Anticommutation bounds for Ising bonds with mixed axes on a closed ladder of 3 rungs with crossed diagonals

With Pauli matrices X, Y, Z on 6 sites, H is the sum of
−3XᵢXⱼ on i–j = 1–2, 1–3, 1–4, 2–3, 2–5, 3–6, 4–5, 4–6, 5–6
−2ZᵢZⱼ on i–j = 1–5, 1–6, 2–4, 2–6, 3–4, 3–5
Bound its lowest eigenvalue E₀.

Bounds, including those on the stars' eigenvalues, are rounded outwards (lower ones down, upper ones up). Percentages come from the printed bounds.

The 15 terms alone give E₀ ≥ −9×3 − 6×2 = −39. If strings P anticommute in pairs, (Σ cP)² = Σ c². Split H into such groups, and add up their minima:
  −3X₁X₂ − 2Z₂Z₄ ≥ −√13
  −3X₁X₃ ≥ −3
  −3X₁X₄ − 2Z₁Z₅ ≥ −√13
  −3X₂X₃ − 2Z₂Z₆ ≥ −√13
  −3X₂X₅ − 2Z₃Z₅ ≥ −√13
  −3X₃X₆ − 2Z₁Z₆ ≥ −√13
  −3X₄X₅ − 2Z₃Z₄ ≥ −√13
  −3X₄X₆ ≥ −3
  −3X₅X₆ ≥ −3
So E₀ ≥ −6×√13 − 3×3 ≥ −30.634.

Halving some terms between two groups does better:
  −3X₁X₂ − Z₁Z₅ ≥ −√10
  −3X₁X₃ − Z₃Z₄ ≥ −√10
  −3X₁X₄ − 2Z₁Z₆ ≥ −√13
  −3X₂X₃ − 2Z₃Z₅ ≥ −√13
  −3X₂X₅ − Z₂Z₆ ≥ −√10
  −3X₃X₆ − Z₃Z₄ ≥ −√10
  −3X₄X₅ − Z₁Z₅ ≥ −√10
  −3X₄X₆ − 2Z₂Z₄ ≥ −√13
  −3X₅X₆ − Z₂Z₆ ≥ −√10
So E₀ ≥ −6×√10 − 3×√13 ≥ −29.791.

Or split H into stars, each with half of each of one site's bonds. Their lowest eigenvalues are at least −4.925 for {1…6}, so E₀ ≥ −29.55.

From above, take a stabilizer state with X₁X₂ = X₁X₃ = X₁X₄ = X₂X₅ = X₃X₆ = +1. Then X₂X₃ = X₁X₂·X₁X₃ = +1, X₄X₅ = X₁X₂·X₁X₄·X₂X₅ = +1, X₄X₆ = X₁X₃·X₁X₄·X₃X₆ = +1 and X₅X₆ = X₁X₂·X₁X₃·X₂X₅·X₃X₆ = +1. The other 6 terms average 0, as each anticommutes with one of these (Z₁Z₅ with X₁X₂, Z₁Z₆ with X₁X₂, Z₂Z₄ with X₁X₂, Z₂Z₆ with X₁X₂, Z₃Z₄ with X₁X₃, Z₃Z₅ with X₁X₃). So E₀ ≤ −9×3 = −27.

Diagonalization certifies −27.76594 ≤ E₀ ≤ −27.76593. Relative to that upper bound, the groups are 7.3% off, the stars 6.4% and the stabilizer state 2.8%. A moment bound minimizes ⟨H⟩ requiring only ⟨O†O⟩ ≥ 0, for O in the span of 1 and:
  the 18 single Paulis (9 moments after symmetry): no gain over −39
  the 15 terms, knowing only which anticommute (Lovász): E₀ ≥ −29.547, 6.4% off
  the terms, with their true products (12 moments): E₀ ≥ −28.976, 4.4% off
  + all strings on a site or bond (51 moments): E₀ ≥ −27.7660, <0.001% off
  + products of touching terms (55 moments, 0.1 s): E₀ ≥ −27.7660, <0.001% off
  + products of any two terms (73 moments, 0.2 s): E₀ ≥ −27.7660, <0.001% off

Uncertified means of each type of term:
term | Lovász | last relaxation | a ground state
XX | 0.914 | 0.966 | 0.966
ZZ | 0.406 | 0.139 | 0.139